A quantum dot of 18 unit cubes in three layers

Layer 1:
· · · A · ·
· · · B · ·
C · · · · ·
D E F · · ·

Layer 2:
· · · G · ·
· · · H · ·
· · · I J ·
K L M N O ·

Layer 3:
· · · · · ·
· · · · · ·
· · · · P Q
· · · R · ·

Layers are stacked along z, with x to the right and y up the page. Bound the lowest eigenvalue λ of the continuum −∇² in the union of A to R, with ψ = 0 on its surface. Is the seven-point finite-difference eigenvalue a bound here?

Bounds are rounded outwards (lower ones down, upper ones up). Gaps come from the printed bounds.

Enlarging the dot lowers λ, so the enclosing 6×4×3 box gives λ ≥ π²(1/36 + 1/16 + 1/9) ≥ 1.987. The ball of the same volume 18, with a radius just under 1.6258, lies lower too (Faber–Krahn), so λ ≥ π²/1.6258² ≥ 3.733. Along a wall-to-wall chord of length ℓ, the kinetic energy is at least π²/ℓ² per unit probability. Summed over the axis-parallel chords through a point, 1/ℓ² is 1/25 + 1/16 + 1/4 = 141/400 in N; 1/9 + 1/4 + 1/4 = 11/18 in D; 1/4 + 1/4 + 1/4 = 3/4 in J; 1/25 + 1/4 + 1 = 129/100 in K, L, M and O; 1/16 + 1/4 + 1 = 21/16 in G, H and I; 1/9 + 1/4 + 1 = 49/36 in E and F; and no less in A, B, C, P, Q and R. So λ ≥ 141π²/400 ≥ 3.479.

A plane section, which costs at least its own lowest level (certified separately), can replace two of the chords. Each cube then pays for its section and for the chord normal to it.

normal | sections and their lower bounds | a cheapest cube | λ ≥
x | ABGHINR 4.69; CDK, JOP 9.58; EL, FM 12.33; Q 19.73 | N: 4.69 + π²/25 | 5.08
y | DEFKLMNOR 3.48; IJPQ 8.58; AG, BH 12.33; C 19.73 | N: 3.48 + π²/16 | 4.09
z | GHIJKLMNO 4.47; CDEF 9.35; AB, PQ 12.33; R 19.73 | G: 4.47 + π²/4 | 6.93

The inscribed 3×1×2 box DEFKLM gives λ ≤ 49π²/36 ≤ 13.44. A better trial state mixes the normalized ground states of three boxes, each extended by zero: u₁ on DEFKLM (3×1×2, level 13.44), u₂ on KLMNO (5×1×1, level 20.14) and u₃ on CD (1×2×1, level 22.21). Where they overlap, (∫uᵢuⱼ, ∫∇uᵢ·∇uⱼ) is (0.439, 5.60) for u₁u₂; (0.129, 0.779) for u₁u₃. These are rounded to the safe side, and ψ = 20u₁ + u₂ + 2u₃ has ∫ψ² ≥ 432.88 and ∫|∇ψ|² ≤ 5771.3, so λ ≤ 13.34.

Hersch's method gives each shared face its own number p, and adds p∫ψ² over that face to the energy on one side and −p∫ψ² on the other, which changes nothing in total. Each cube then separates into intervals with these Robin coefficients at their ends (∞ at walls), and λ is at least the lowest cube's level. The table gives each interval's two coefficients and its ground state, with rounded constants and coordinates measured within the cube, and adds up the exact levels, each rounded down.

cube | x ends: ground state | y | z | level ≥
A | (∞, ∞): sin(πx) | (−1.4, ∞): sinh(1.14(1−y)) | (∞, 0.4): sin(1.79z) | 9.86 − 1.31 + 3.20 = 11.75
B | (∞, ∞): sin(πx) | (∞, 1.4): sin(2.15y) | (∞, −1.8): sinh(1.68z) | 9.86 + 4.61 − 2.82 = 11.65
C | (∞, ∞): sin(πx) | (−2.8, ∞): sinh(2.78(1−y)) | (∞, ∞): sin(πz) | 9.86 − 7.72 + 9.86 = 12.00
D | (∞, −0.1): sin(1.50x) | (∞, 2.8): sin(2.43y) | (∞, 0.6): sin(1.88z) | 2.26 + 5.89 + 3.53 = 11.68
E | (0.1, −0.9): cosh(1.09x + 0.092) | (∞, ∞): sin(πy) | (∞, 0.3): sin(1.74z) | −1.19 + 9.86 + 3.03 = 11.70
F | (0.9, ∞): sin(1.99(1−x)) | (∞, ∞): sin(πy) | (∞, −1.6): sinh(1.43z) | 3.97 + 9.86 − 2.04 = 11.79
G | (∞, ∞): sin(πx) | (−0.9, ∞): sin(0.542(1−y)) | (−0.4, ∞): sin(1.26(1−z)) | 9.86 + 0.29 + 1.59 = 11.74
H | (∞, ∞): sin(πx) | (−1.7, 0.9): cosh(1.73(1−y) + 0.58) | (1.8, ∞): sin(2.25(1−z)) | 9.86 − 3.01 + 5.04 = 11.89
I | (∞, −0.1): sin(1.50x) | (−0.8, 1.7): sinh(0.596(1−y) + 0.37) | (∞, ∞): sin(πz) | 2.26 − 0.36 + 9.86 = 11.76
J | (0.1, ∞): sin(1.63(1−x)) | (0.7, ∞): sin(1.92(1−y)) | (∞, 2.1): sin(2.31z) | 2.66 + 3.68 + 5.33 = 11.67
K | (∞, −0.7): sin(0.921x) | (∞, ∞): sin(πy) | (−0.6, ∞): sin(1.05(1−z)) | 0.84 + 9.86 + 1.10 = 11.80
L | (0.7, −0.4): sin(0.135x + 0.19) | (∞, ∞): sin(πy) | (−0.3, ∞): sin(1.35(1−z)) | 0.01 + 9.86 + 1.82 = 11.69
M | (0.4, −1.7): cosh(1.76x + 0.23) | (∞, ∞): sin(πy) | (1.6, ∞): sin(2.20(1−z)) | −3.12 + 9.86 + 4.83 = 11.57
N | (1.7, 0.7): cos(1.37x − 0.89) | (∞, 0.8): sin(1.96y) | (∞, 2.8): sin(2.43z) | 1.86 + 3.83 + 5.89 = 11.58
O | (−0.7, ∞): sin(0.921(1−x)) | (∞, −0.7): sin(0.921y) | (∞, ∞): sin(πz) | 0.84 + 0.84 + 9.86 = 11.54
P | (∞, 2.8): sin(2.43x) | (∞, ∞): sin(πy) | (−2.1, ∞): sinh(2.03(1−z)) | 5.89 + 9.86 − 4.12 = 11.63
Q | (−2.8, ∞): sinh(2.78(1−x)) | (∞, ∞): sin(πy) | (∞, ∞): sin(πz) | −7.72 + 9.86 + 9.86 = 12.00
R | (∞, ∞): sin(πx) | (∞, ∞): sin(πy) | (−2.8, ∞): sinh(2.78(1−z)) | 9.86 + 9.86 − 7.72 = 12.00

Hence λ ≥ 11.54, set by O, which beats the planes' 6.93. Subdividing tightens this. Each row below uses the optimal p on its grid for the lower bound, and Rayleigh–Ritz with piecewise triquadratic functions for the upper one. Graded parts grow as 1:3:5 from both ends.

parts per side | numbers p | functions | lower | upper | gap/upper | time
1 | 21 | 43 | 11.67 | 13.26 | 12% | 10 ms
2 equal | 300 | 687 | 12.14 | 13.08 | 7.2% | 60 ms
4 equal | 2928 | 7231 | 12.55 | 12.97 | 3.2% | 0.6 s
4 graded | 2928 | 7231 | 12.67 | 12.95 | 2.2% | 0.5 s
6 graded | 10476 | 26543 | 12.79 | 12.93 | 1.1% | 3.6 s

On a box, the seven-point Laplacian always underestimates λ. On this region it gives, in floating point:

spacing | inner points | eigenvalue | verdict
1/2 | 43 | 11.34 | too low
1/3 | 236 | 12.34 | too low
1/4 | 687 | 12.68 | too low
1/6 | 2795 | 12.90 | inside the enclosure
1/8 | 7231 | 12.95 | too high

It errs on both sides, so it is no bound of either kind.